Quantum free energy of a well with threefold symmetry at T = 1/3

With ħ and Boltzmann's constant 1, H = (p_x² + p_y²)/2 + V on the whole plane, and V = (1/4)(x² − y² + x)² + (1/4)(2xy − y)² + (1/4)(x² + y²)². Bound F = −T ln Z, where Z = tr e^(−H/T).

Bounds are rounded outwards (lower ones down, upper ones up), and the gaps between them come from the printed numbers, unless stated otherwise.

Expanded, V = (1/2)x⁴ + x²y² + (1/2)y⁴ + (1/2)x³ − (3/2)xy² + (1/4)x² + (1/4)y².

Take a Gaussian state centred at 0 with covariances [2/7, 0; 0, 2/7] in position and [8/9, 0; 0, 8/9] in momentum. By Wick, ⟨x⁴⟩ = 12/49, ⟨x²y²⟩ = 4/49, ⟨y⁴⟩ = 12/49, ⟨x³⟩ = 0, ⟨xy²⟩ = 0, ⟨x²⟩ = 2/7 and ⟨y²⟩ = 2/7, so ⟨H⟩ = 8/9 + 6/49 + 4/49 + 6/49 + 1/14 + 1/14 = 599/441. The covariances' product has eigenvalues (n + ½)² = 16/63, 16/63, and those Bose occupations give the entropy S = Σ[(n + 1)ln(n + 1) − n ln n] ≈ 0.0517. Any state has ⟨H⟩ − TS ≥ F (Gibbs–Bogoliubov), so F ≤ 1.3411.

Oscillator states |n,m⟩ of frequencies 5/3 and 5/3 have ⟨H⟩ = (27/100)n² + (9/25)nm + (27/100)m² + (43/30)n + (43/30)m + 403/300, whose lowest values are 1.343, 3.047, 3.047, 5.110, 5.290, 5.290. By Peierls's inequality their Boltzmann factors sum to at most Z, so all those with n, m ≤ 17 together give F ≤ 1.3394.

From below, V = (1/2)x² + (1/2)y² − 1/4 + P with P = (1/4)(x² − y² + x)² + (1/4)(2xy − y)² + (1/4)(x² + y² − 1)² ≥ 0. Dropping P lowers every level, and leaves a harmonic well with floor −1/4 and ω² = 1, 1. The floor plus Σ T ln(2 sinh(ω/2T)), about −0.25000 + 0.48298 + 0.48298, gives F ≥ 0.7159.

Golden–Thompson, tr e^(A+B) ≤ tr e^A e^B, puts F above its classical value: Z ≤ (T/2π) ∫e^(−V/T). The first factor is 0.05305, and interval arithmetic puts the integral at most 1.885, so F ≥ 0.7675.

Jensen's inequality for paths about their centroid (Feynman–Hibbs) smears V with variance 1/(12T) = 1/4 into (1/2)x⁴ + x²y² + (1/2)y⁴ + (1/2)x³ − (3/2)xy² + (5/4)x² + (5/4)y² + 3/8. The same formula then bounds Z from below, with an integral of at least 0.23932, so F ≤ 1.4555.

Another split, picked for its gap in a larger basis, is V = 2x² + 2y² − 4 + P with P = (1/4)(x² − y² + x)² + (1/4)(2xy − y)² + (1/4)(x² + y² − 4)². Now keep P, and let Π project on the harmonic well's states of few quanta. The levels of ΠHΠ bound F from above. Replacing P by the smaller PΠ(ΠPΠ)⁻¹ΠP (Bazley–Fox) bounds it from below, and changes only finitely many harmonic levels, so the rest sum exactly. Gaps are relative to the estimated mean energy above V's minimum, Δ ≈ 1.33.
quanta | states | F ≥ | F ≤ | gap/Δ | time
1 | 3 | 1.091 | 1.370 | 21% | <0.01 s
2 | 6 | 1.259 | 1.333 | 5.6% | <0.01 s
4 | 15 | 1.2964 | 1.2984 | 0.15% | <0.01 s
6 | 28 | 1.29699 | 1.29760 | 0.046% | <0.01 s
8 | 45 | 1.297147 | 1.297213 | 0.0050% | <0.01 s
12 | 91 | 1.2971711 | 1.2971727 | 0.00012% | 0.03 s
16 | 153 | 1.2971715 | 1.2971716 | 7.5×10⁻⁶% | 0.06 s
With 28 states the first levels lie in [1.3034, 1.3041], [2.846, 2.848], [2.846, 2.848], [4.71, 4.75], [4.75, 4.78], [4.75, 4.78]. With the first split, 45 states would leave an unrounded gap of 0.47% of Δ.

These are the bounds on F over a range of temperatures, with each simple method's parameters chosen anew.
T | harmonic: F ≥ | classical: F ≥ | 153 states | Gaussian: F ≤ | Peierls: F ≤ | Hibbs: F ≤
2/3 | 0.450 | 0.803 | [1.173, 1.174] | 1.241 | 1.242 | 1.211
1/3 | 0.715 | 0.767 | [1.297, 1.298] | 1.342 | 1.340 | 1.456
1/6 | 0.749 | 0.571 | [1.303, 1.304] | 1.345 | 1.344 | 2.103
1/12 | 0.749 | 0.382 | [1.303, 1.304] | 1.345 | 1.344 | 5.093